Barta's bound for the XXZ model on an elongated triangular bipyramid

For 8 spins 1/2, H = Σ (−SᵢˣSⱼˣ − SᵢʸSⱼʸ − 0.5 SᵢᶻSⱼᶻ) over 15 bonds: 1–2, 1–3, 1–4, 1–7, 2–3, 2–5, 2–7, 3–6, 3–7, 4–5, 4–6, 4–8, 5–6, 5–8, 6–8. Bound the lowest energy E with total Sᶻ = 0, and the step from E to the lowest energy with Sᶻ = 1.

Bounds are rounded outwards (lower ones down, upper ones up) unless marked “about”, and the stars' minima are rounded down. Errors and the step's range come from the printed bounds.

Every exchange element is −1/2, though the graph has odd loops, so E ≥ min Hψ/ψ for any ψ > 0 on the 70 configurations with 4 spins down. If a counts antiparallel bonds, ψ = 1 has Hψ/ψ = −1.875 − 0.25a. As a is at most 11 and averages 15×2×4×4/(8×7) = 60/7, −4.625 ≤ E ≤ −4.017.

Take ψ = tᵃ with t = 1.05. Exchanging an antiparallel bond's spins adds −½t^(the change in a) to the diagonal energy. The worst configuration at each a:
a | configurations | down spins of the worst | Hψ/ψ
11 | 6 | {3,4,5,7} | 0.875 − ½(4t⁻¹ + 7t⁻²) ≥ −4.205
10 | 12 | {1,3,4,5} | 0.625 − ½(2t + 2 + 2t⁻¹ + 4t⁻²) ≥ −4.192
9 | 20 | {1,4,5,7} | 0.375 − ½(2t² + 2t + 2 + 2t⁻¹ + t⁻²) ≥ −4.184
8 | 18 | {1,2,4,5} | 0.125 − ½(4t² + 4t) ≥ −4.180
7 | 12 | {1,2,4,7} | −0.125 − ½(3t² + 2t + 2) ≥ −3.829
3 | 2 | {1,2,3,7} | −1.125 − ½(3t⁶) ≥ −3.136
So E ≥ −4.205. Raising t worsens the row a = 9, and lowering it a = 11. Numerically, those values of a hold 30% and 12% of the true state's weight.

For comparison, a star of d bonds with Sᶻ = m has its lowest level at −Δ/4 − ½√((d+1)²/4 + (Δ² − 1)m²) if |m| ≤ (d − 1)/2, where Δ = −0.5 is the zz coupling. Its polarized states, at Δd/4, lie higher. H is half the sum of the stars of 3 and 4 bonds around every site, with the minima 0.125 − 4/4 and 0.125 − ½√(2.5² − 0.75×0.5²), so E ≥ ½(−2×0.875 − 6×1.107) = −4.196.

The eigenvector certifies −4.07664 ≤ E ≤ −4.07663. Barta's and Rayleigh's bounds, each optimized, with parameters counted after symmetry and errors relative to that upper end:
  tᵃ (1 parameter): −4.191 (2.8%) and −4.063 (0.33%)
  a factor per bond (3 parameters): −4.113 (0.89%) and −4.07621 (0.010%)
  + pairs at distance 2 (4 parameters): −4.105 (0.70%) and −4.07626 (0.0091%)
  + all pairs (4 parameters): −4.105 (0.70%) and −4.07626 (0.0091%)
Rayleigh's best t is about 1.086, and at its unrounded value Barta's bound is about −4.4.

With 3 spins down, such functions give [−3.938, −3.93429]. So by them alone the step lies between −3.938 + 4.07626 = 0.13826 and −3.93429 + 4.105 = 0.17071. That sector's eigenvector certifies [−3.93432, −3.93431], and the two eigenvectors narrow the difference to [0.14231, 0.14233].